An exciton in a square quantum well in a magnetic field

An electron and a hole with m_h/m_e = 4 lie between hard walls at z = 0 and 0.5. With p their relative momentum in the plane and r their distance, H = ½(p + A)² − 0.4∂²/∂z_e² − 0.1∂²/∂z_h² − 1/r, and A = (−y, x), in effective atomic units. In the continuum, enclose E, the lowest level with L_z = 0 that is even about the midplane, measured from 2π² + 1.

Bounds are rounded outwards (lower ones down, upper ones up), with the costs Δ rounded down, and θ and the lowest K up. Percentages come from the printed bounds, and the one after “at most” is rounded up.

With ρ the distance in the plane, 1/r ≤ 1/ρ, and dropping the diamagnetic term gives the two-dimensional level n = 1/2, E ≥ −2 − 1, the last term being B(L_z − 1)/2.

Subband n is sin(nπz/0.5). The next six pairs of electron and hole subbands of even parity, (1, 3), (2, 2), (1, 5), (2, 4), (3, 1) and (3, 3), cost 8/5, 3, 24/5, 27/5, 32/5 and 8 times 2π² more than the lowest, or at least Δ = 31.5, 59.2, 94.7, 106, 126 and 157. Hydrogen's ground state and the diamagnetic inequality give ⟨1/r⟩ ≤ √(2⟨K⟩) for the whole kinetic energy K. The ratio of that bound to K's excess over the threshold falls as K grows. So in the higher subbands it is greatest at their lowest K, about 52.4, where it's √104.8/31.5 ≤ θ = 0.33. So 0.67Δ is left after the attraction. Let V(ρ) be the elements of 1/r from the lowest subband, with V₁ the diagonal one. Keeping that subband alone, the planar well of depth V₁ bounds E from above. Completing a square with each higher subband's remaining cost gives the deeper well W = V₁ + ΣV²/(0.67Δ), which bounds it from below. The table shows three of the V. Its W sums five, unrounded, and charges the rest of the variance to the sixth Δ.
ρ | 1/ρ | V₁ | V to (1, 3) | V to (2, 2) | V to (1, 5) | variance of 1/r | W | 0.85/ρ + 0.23 + 0.5ρ²
0.02 | 50.0 | 16.0 | −3.3 | 6.4 | −0.069 | 160 | 18.7 | 42.7
0.03 | 33.3 | 13.7 | −2.6 | 4.9 | −0.067 | 78 | 15.1 | 28.6
0.05 | 20.0 | 10.8 | −1.7 | 3.2 | −0.063 | 27 | 11.4 | 17.2
0.08 | 12.5 | 8.34 | −1.1 | 2.0 | −0.055 | 8.2 | 8.53 | 10.9
0.1 | 10.0 | 7.26 | −0.80 | 1.5 | −0.050 | 4.3 | 7.36 | 8.74
0.2 | 5.00 | 4.37 | −0.26 | 0.46 | −0.027 | 0.37 | 4.38 | 4.50
0.3 | 3.33 | 3.10 | −0.11 | 0.19 | −0.014 | 0.063 | 3.10 | 3.11
0.5 | 2.00 | 1.94 | −0.031 | 0.053 | −0.0049 | 0.0049 | 1.94 | 2.06
0.9 | 1.11 | 1.10 | −0.0061 | 0.010 | −0.0011 | 1.9e-4 | 1.10 | 1.58
1 | 1.00 | 0.992 | −0.0045 | 0.0077 | −7.9e-4 | 1.0e-4 | 0.992 | 1.58
The last column is proved to exceed W, so E ≥ −1 − 0.23 − 0.85²/(2·0.5²) ≥ −2.68. The mean squared separation along z is 0.25·(1/6 − 1/π²) ≈ 0.01634, so far out V₁ ≈ 1/ρ − 0.00817/ρ³.

Fine staircases put V₁'s level between −2.0551 and −2.0498, so E ≤ −2.0498. All the V² add up to the variance of 1/r in the lowest subband, so W's sum can stop after a few terms, with the remainder charged to the next Δ:
terms | next Δ | lower | gap/binding | seconds
0 | 31.5 | −2.1413 | 4.5% | 0.4
1 | 59.2 | −2.1027 | 2.6% | 0.4
2 | 94.7 | −2.0916 | 2.0% | 0.5
3 | 106 | −2.0896 | 1.9% | 0.4
5 | 157 | −2.0849 | 1.7% | 0.4
So one subband misses at most 1.8% of the binding energy, which is taken at the upper bound. The staircases' own error is 15% of the last gap.

The one-subband state has ⟨ρ⟩ ≈ 0.567 and ⟨V₁⟩ ≈ 2.55, and ⟨V²⟩/Δ is 0.13/31.5 ≈ 0.0041 for (1, 3), 0.46/59.2 ≈ 0.0078 for (2, 2), 3.2e-4/94.7 ≈ 3.4e-6 for (1, 5), 0.047/106 ≈ 4.4e-4 for (2, 4) and 0.13/126 ≈ 0.0010 for (3, 1) (uncertified).

Scaling the width, with each E measured from its own subband:
width | θ | lower | upper | gap/binding
0.15 | 0.097 | −2.48044 | −2.47469 | 0.23%
0.3 | 0.2 | −2.2703 | −2.2552 | 0.67%
0.4 | 0.26 | −2.1674 | −2.1438 | 1.1%
0.5 | 0.33 | −2.0849 | −2.0498 | 1.7%
0.6 | 0.4 | −2.0190 | −1.9687 | 2.6%